Building a superpotential for a sum of two powers, one function at a time

In the continuum in three dimensions, H = −∇² + V(r) (ħ = 1, mass ½), with V(r) = √r − 1/√r. Bound the lowest level E with ℓ = 0 and with ℓ = 1 by factorizing H. Errors are relative to the kinetic energy.

Bounds are rounded outwards (lower ones down, upper ones up). Errors come from the printed numbers, unless stated otherwise.

For ℓ = 0 and any φ(r), let A = d/dr − 1/r + φ. On reduced radial functions H = A†A + L, where L = V + φ′ + 2φ/r − φ², so E ≥ inf L (Barta), as A†A ≥ 0. If the solution of Au = 0 has a finite norm and energy, it gives the upper bound ⟨L⟩. Maximizing inf L is a convex problem. Of 29 candidate terms, each step adds the one that does best and can be rounded and proved in interval arithmetic, with near ties going to the shorter formula. A few of the others, picked by rank, are compared with it, using unrounded and uncertified optima. The tables give each step's bounds, L at a few radii, and the time to round and prove the lower bound. Errors are measured from the middle of the node count's interval.

1. Alone, r^(1/4) leaves an error of 18%. Using a constant instead would make it 2.2 times as large, and using 1/(5 + r) instead would make it 3.4 times as large. With φ = 0.64r^(1/4), L = 1.44/r^(3/4) − 1/√r + 0.5904√r ≥ 0.968, tightest at r ≈ 1.6. Here u = r exp(−0.512r^(5/4)).
2. Adding r e^(−0.2r) removes 87% of the error. That gain would be 98% as large with r/(25 + r²), 7.6% with 1/(2 + r) and under 1% with 1/r. With φ = 0.31r^(1/4) + 0.286r e^(−0.2r), L = 0.6975/r^(3/4) − 1/√r + 0.9039√r + 0.858e^(−0.2r) − 0.0572r e^(−0.2r) − 0.17732r^(5/4) e^(−0.2r) − 0.081796r²e^(−0.4r) ≥ 1.053, tightest at r ≈ 0.73 and 2.2. Here u = r exp(−0.248r^(5/4) + 7.15e^(−0.2r) + 1.43r e^(−0.2r)).
3. Adding r e^(−r²) removes 42% of the error. That gain would be 56% as large with r e^(−2r), 9.1% with 1/(5 + r) and under 1% with 1/r. With φ = 0.25r^(1/4) + 0.3386r e^(−0.2r) + 0.04r e^(−r²), L = 0.5625/r^(3/4) − 1/√r + 0.9375√r + 1.0158e^(−0.2r) − 0.06772r e^(−0.2r) − 0.1693r^(5/4) e^(−0.2r) − 0.11464996r²e^(−0.4r) + 0.12e^(−r²) − 0.02r^(5/4) e^(−r²) − 0.08r²e^(−r²) − 0.027088r²e^(−r(0.2 + r)) − 0.0016r²e^(−2r²) ≥ 1.0581, tightest at r ≈ 1.2 and 2.6.

A validated node count gives 1.065164 < E < 1.065165, with a kinetic energy near 0.535.
step | lower | error | upper | error | L(0.3) | L(0.97) | L(1.8) | L(2.8) | L(5) | time
1 | 0.968 | 18% | 1.0718 | 1.2% | 2.050 | 1.039 | 0.973 | 1.056 | 1.304 | 9 ms
2 | 1.053 | 2.3% | 1.06596 | 0.15% | 1.138 | 1.057 | 1.056 | 1.060 | 1.229 | 20 ms
3 | 1.0581 | 1.3% | 1.06577 | 0.11% | 1.0652 | 1.0602 | 1.0615 | 1.0591 | 1.2129 | 60 ms

Refitting without one term multiplies the final unrounded error by ∞ (r^(1/4)), 7.4 (r e^(−0.2r)) and 1.7 (r e^(−r²)).

For ℓ = 1, L = V + φ′ + 4φ/r − φ².

1. Alone, r^(1/4) leaves an error of 12%. Using a constant instead would make it 2.0 times as large, and using 1/(10 + r) instead would make it 2.9 times as large. With φ = 0.6r^(1/4), L = 2.55/r^(3/4) − 1/√r + 0.64√r ≥ 1.649, tightest at r ≈ 3.0. Here u = r² exp(−0.48r^(5/4)).
2. Adding r e^(−0.1r) removes 95% of the error. That gain would be 98% as large with r/√(25 + r²). With φ = 0.256r^(1/4) + 0.187r e^(−0.1r), L = 1.088/r^(3/4) − 1/√r + 0.934464√r + 0.935e^(−0.1r) − 0.0187r e^(−0.1r) − 0.095744r^(5/4) e^(−0.1r) − 0.034969r²e^(−0.2r) ≥ 1.7154, tightest at r ≈ 1.7 and 3.8. Here u = r² exp(−0.2048r^(5/4) + 18.7e^(−0.1r) + 1.87r e^(−0.1r)).
3. Adding r e^(−0.25r²) removes 59% of the error. That gain would be 51% as large with r/√(25 + r²). With φ = 0.2r^(1/4) + 0.21693r e^(−0.1r) + 0.022r e^(−0.25r²), φ′ = 0.05/r^(3/4) + 0.021693(10 − r)e^(−0.1r) + 0.011(2 − r²)e^(−0.25r²) and L ≥ 1.7175, tightest at r ≈ 2.4 and 4.5.

A validated node count gives 1.7189313 < E < 1.7189314, with a kinetic energy near 0.583.
step | lower | error | upper | error | L(0.8) | L(1.9) | L(3) | L(4.3) | L(7) | time
1 | 1.649 | 12% | 1.7259 | 1.2% | 2.469 | 1.732 | 1.650 | 1.699 | 1.908 | 9 ms
2 | 1.7154 | 0.61% | 1.719023 | 0.016% | 1.7673 | 1.7158 | 1.7168 | 1.7165 | 1.7826 | 30 ms
3 | 1.7175 | 0.25% | 1.718969 | 0.0065% | 1.7215 | 1.7184 | 1.7181 | 1.7177 | 1.7634 | 80 ms

At step 3 the dual optimum (uncertified), the lowest-energy distribution that these terms can't rule out, puts probabilities 0.07, 0.53 and 0.40 at r ≈ 1.14, 2.39 and 4.42. Its ⟨r⟩ ≈ 3.11 and ⟨V⟩ ≈ 1.14 compare with the true 3.12 and 1.14.

These factorizations alone put the excitation energy between 0.6517 and 0.6609.